Building the Kantorovich potential of three dipoles on 9 sites of a triangular lattice

A finite lattice model has three dipoles, at most one per site. Along two unit vectors at 60°, the sites are A (1,0), B (0,1), C (1,1), D (2,1), E (3,1), F (0,2), G (1,2), H (2,2), J (0,3):

   A
  B C D E
   F G H
    J

The dipolar pair energy 200/r³ is rounded to w = 200, 38, 25, 11, 7 at squared distances r² = 1, 3, 4, 7, 9. The mean occupations are ρ = A 0.8, B 0.3, C 0.8, D 0.3, E 0.1, F 0.3, G 0.2, H 0.1, J 0.1. A plan is a mixture of configurations (lists of occupied sites) with these means, and V is the least mean repulsion of any plan. No quantum state with these occupations has less.

The pair energies are
    B   C   D   E   F   G   H   J
A 200 200  38  11  38  25  11  11
B     200  25   7 200  38  11  25
C         200  25 200 200  38  38
D             200  38 200 200  25
E                  11  38 200  11
F                     200  25 200
G                         200 200
H                              38

Given any potential u on the sites, call a configuration's repulsion minus its sum of u its net energy. If c is the lowest of the 84 net energies, averaging gives V ≥ c + Σ u_i ρ_i. Start from the Hartree potential Σ_{j≠i} w_ij ρ_j, rounded: u = A 251, B 399, C 390, D 292, E 123, F 325, G 355, H 174, J 159. The lowest is BEG, with c = 83 − 399 − 123 − 355 = −794, so V ≥ −794 + 934.2 = 140.2.

If every lowest configuration has at most k dipoles in a set S, but ρ(S) > k, raising u on S by δ gains δ(ρ(S) − k), until a fuller configuration ties. Each step scans many sets for an S with a large gain. It lists the configurations that are lowest, then one that ties with them soonest and its present net energy.
1. S = ACE has ρ = 1.7 but gets 1 from BEG. BCE has 2 there, at 232 − 399 − 390 − 123 = −680, so δ = 114. Now u = (365, 399, 504, 292, 237, 325, 355, 174, 159), c = −908, V ≥ 220.
2. S = ACDHJ has ρ = 2.1 but gets at most 1 from BCE, BEG. ACE has 2 there, at 236 − 365 − 504 − 237 = −870, so δ = 38. Now u = (403, 399, 542, 330, 237, 325, 355, 212, 197), c = −946, V ≥ 261.8.
3. S = ABCDGJ has ρ = 2.5 but gets 2 from ACE, BCE. ABG has 3 there, at 263 − 403 − 399 − 355 = −894, so δ = 52. Now u = (455, 451, 594, 382, 237, 325, 407, 212, 249), c = −1050, V ≥ 287.8.
4. S = ABCF has ρ = 2.2 but gets 2 from ABG, ACE, BCE. ACF has 3 there, at 438 − 455 − 594 − 325 = −936, so δ = 114. Now u = (569, 565, 708, 382, 237, 439, 407, 212, 249), c = −1278, V ≥ 310.6.
5. S = CDH has ρ = 1.2 but gets at most 1 from ABG, ACE, ACF, BCE. ACH has 2 there, at 249 − 569 − 708 − 212 = −1240, so δ = 38. Now u = (569, 565, 746, 420, 237, 439, 407, 250, 249), c = −1316, V ≥ 318.2.
6. S = ABG has ρ = 1.3 but gets 1 from ACE, ACF, ACH, BCE. ABG has 3 there, at 263 − 569 − 565 − 407 = −1278, so δ = 38/2 = 19. Now u = (588, 584, 746, 420, 237, 439, 426, 250, 249), c = −1335, V ≥ 323.9.
7. S = ABCD has ρ = 2.2 but gets 2 from ABG, ACE, ACF, ACG, ACH, BCE. ABD has 3 there, at 263 − 588 − 584 − 420 = −1329, so δ = 6. Now u = (594, 590, 752, 426, 237, 439, 426, 250, 249), c = −1347, V ≥ 325.1.
8. S = CD has ρ = 1.1 but gets at most 1 from ABD, ABG, ACE, ACF, ACG, ACH, BCE. BCD has 2 there, at 425 − 590 − 752 − 426 = −1343, so δ = 4. Now u = (594, 590, 756, 430, 237, 439, 426, 250, 249), c = −1351, V ≥ 325.5.
9. S = DEFGHJ has ρ = 1.1 but gets 1 from ABD, ACE, ACF, ACG, ACH, BCD, BCE. ADF has 2 there, at 114 − 594 − 430 − 439 = −1349, so δ = 2. Now u = (594, 590, 756, 432, 239, 441, 428, 252, 251), c = −1353, V ≥ 325.7.
10. S = J has ρ = 0.1 but gets none from ABD, ACE, ACF, ACG, ACH, ADF, BCD, BCE. ACJ has 1 there, at 249 − 594 − 756 − 251 = −1352, so δ = 1. Now u = (594, 590, 756, 432, 239, 441, 428, 252, 252), c = −1353, V ≥ 325.8.

The lowest configurations can now be mixed into ρ, and such a plan attains the bound:
probability | configuration | repulsion | sum of u
0.2 | ACF | 200 + 38 + 200 = 438 | 1791
0.2 | ACG | 200 + 25 + 200 = 425 | 1778
0.1 | ABD | 200 + 38 + 25 = 263 | 1616
0.1 | ACH | 200 + 11 + 38 = 249 | 1602
0.1 | ACJ | 200 + 11 + 38 = 249 | 1602
0.1 | ADF | 38 + 38 + 38 = 114 | 1467
0.1 | BCD | 200 + 25 + 200 = 425 | 1778
0.1 | BCE | 200 + 7 + 25 = 232 | 1585
Hence V = 0.2·438 + 0.2·425 + 0.1·263 + 0.1·249 + 0.1·249 + 0.1·114 + 0.1·425 + 0.1·232 = 325.8, which is 141.48 below the mean field, Σ_{i<j} w_ij ρ_i ρ_j = 467.28. Relative to that 141.48, the gap was 131% initially, 45% after step 2, 5.4% after step 5, 0.21% after step 8 and 0.071% after step 9.

Other starting points would have given:
trial potential | u, rounded | lowest | V ≥ | gap
zero | 0, 0, 0, 0, 0, 0, 0, 0, 0 | AEJ | 33 | 207%
the Fermi–Amaldi potential, 2/3 of Σ_{j≠i} w_ij ρ_j | 167, 266, 260, 195, 82, 217, 237, 116, 106 | BEG | 120.8 | 145%
the potential of ρ less the one unit of charge nearest the site (its own first) | 211, 259, 350, 152, 28, 185, 195, 42, 44 | ADF | 244 | 58%